A local energy with a node for a quadratic-plus-quartic potential in three dimensions

(a) A particle in three dimensions has H = −∇² + V with V = r⁴/4 + r² (ħ²/2m = 1). E₀ < E₁ < … are its levels with angular momentum ℓ = 1. Bound the excited level E₁.
(b) As in (a), with ℓ = 3.

Bounds are rounded outwards (lower ones down, upper ones up). Gaps and percentages come from the rounded numbers as printed.

(a) Writing ψ = rYf(r), with Y a spherical harmonic, makes f a radial function in 5 dimensions, with ∇²f = f″ + 4f′/r and weight r⁴.

Let ξ = P exp(−∫W dr) have one node. States that vanish at ξ's node form a subspace of codimension one, on which Barta's argument works on each side, so E₁ ≥ inf U with U = Hξ/ξ = V + div W − W² + (2WP′ − ∇²P)/P and div W = W′ + 4W/r. W is chosen to cancel the pole, and primes mean d/dr.

Take P = r² − 3/2 and W = 5r/3. Then
  2WP′ − ∇²P = 20r²/3 − 10 = (20/3)(r² − 3/2)
  V + div W − W² = r⁴/4 − 16r²/9 + 25/3
  U = r⁴/4 − 16r²/9 + 15
  U − 71/6 = r⁴/4 − 16r²/9 + 19/6 = (1/4)(r² − 32/9)² + 1/162 ≥ 0
so E₁ ≥ 71/6 > 11.83.

Upper bound. The eigenvalues of H on any two-dimensional subspace, its Ritz values, lie above E₀ and E₁ in turn. Take φ = r^(1/6) e^(−5r²/6) and the orthogonal χ = (r² − 8/5)φ. Matrix elements are taken as (g, Hh) = ∫(g′h′ + Vgh). Averaging over the normalized φ², ⟨rⁿ⁺²⟩/⟨rⁿ⟩ = (3n + 16)/10, so ⟨1/r²⟩ = 1, ⟨r²⟩ = 8/5, ⟨r⁴⟩ = 88/25, ⟨r⁶⟩ = 1232/125 and ⟨r⁸⟩ = 20944/625. Then
  (φ, Hφ) = ⟨r⁴/4 + 34r²/9 − 5/9 + 1/(36r²)⟩ = 22/25 + 272/45 − 5/9 + 1/36 = 1919/300
  (φ, Hχ) = ⟨r⁶/4 + 152r⁴/45 − 149r²/15 + 5/4 − 2/(45r²)⟩ = 308/125 + 13376/1125 − 1192/75 + 5/4 − 2/45 = −167/500
  (χ, Hχ) = ⟨r⁸/4 + 134r⁶/45 − 4201r⁴/225 + 2681r²/100 − 116/45 + 16/(225r²)⟩ = 5236/625 + 165088/5625 − 369688/5625 + 5362/125 − 116/45 + 16/225 = 7746/625
  ‖χ‖² = ⟨r⁴ − 16r²/5 + 64/25⟩ = 88/25 − 128/25 + 64/25 = 24/25
The Ritz values solve (E − 1919/300)(E − 1291/100) = 27889/240000, so E₀ ≤ 724/75 − √((977/300)² + 27889/240000) < 6.38 and E₁ ≤ 724/75 + √((977/300)² + 27889/240000) < 12.93.

So 11.83 ≤ E₁ ≤ 12.93, a gap of 17% of the spacing E₁ − E₀ (6.52). Numerically (uncertified) E₁ ≈ 12.891. On the same scale the lower bound misses it by 16%, and the upper by 0.60%.

(b) Writing ψ = r³Yf(r), with Y a spherical harmonic, makes f a radial function in 9 dimensions, with ∇²f = f″ + 8f′/r and weight r⁸.

States that vanish at ξ's node form a subspace of codimension one, on which Barta's argument works on each side, so E₁ ≥ inf U with U = Hξ/ξ = V + div W − W² + (2WP′ − ∇²P)/P and div W = W′ + 8W/r.

Take P = r² − 5/2 and W = 9r/5. Then
  2WP′ − ∇²P = 36r²/5 − 18 = (36/5)(r² − 5/2)
  V + div W − W² = r⁴/4 − 56r²/25 + 81/5
  U = r⁴/4 − 56r²/25 + 117/5
  U − 147/8 = r⁴/4 − 56r²/25 + 201/40 = (1/4)(r² − 112/25)² + 37/5000 ≥ 0
so E₁ ≥ 147/8 > 18.37.

Upper bound. Take φ = √r·e^(−r²) and the orthogonal χ = (r² − 5/2)φ. Averaging over the normalized φ², ⟨rⁿ⁺²⟩/⟨rⁿ⟩ = (n + 10)/4, so ⟨1/r²⟩ = 1/2, ⟨r²⟩ = 5/2, ⟨r⁴⟩ = 15/2, ⟨r⁶⟩ = 105/4 and ⟨r⁸⟩ = 105. Then
  (φ, Hφ) = ⟨r⁴/4 + 5r² − 2 + 1/(4r²)⟩ = 15/8 + 25/2 − 2 + 1/8 = 25/2
  (φ, Hχ) = ⟨r⁶/4 + 35r⁴/8 − 37r²/2 + 25/4 − 5/(8r²)⟩ = 105/16 + 525/16 − 185/4 + 25/4 − 5/16 = −15/16
  (χ, Hχ) = ⟨r⁸/4 + 15r⁶/4 − 535r⁴/16 + 135r²/2 − 75/4 + 25/(16r²)⟩ = 105/4 + 1575/16 − 8025/32 + 675/4 − 75/4 + 25/32 = 395/16
  ‖χ‖² = ⟨r⁴ − 5r² + 25/4⟩ = 15/2 − 25/2 + 25/4 = 5/4
The Ritz values solve (E − 25/2)(E − 79/4) = 45/64, so E₀ ≤ 129/8 − √((29/8)² + 45/64) = 129/8 − √886/8 < 12.41 and E₁ ≤ 129/8 + √((29/8)² + 45/64) = 129/8 + √886/8 < 19.85.

So 18.37 ≤ E₁ ≤ 19.85, a gap of 20% of the spacing E₁ − E₀ (7.37). Numerically (uncertified) E₁ ≈ 19.768. On the same scale the lower bound misses it by 19%, and the upper by 1.1%.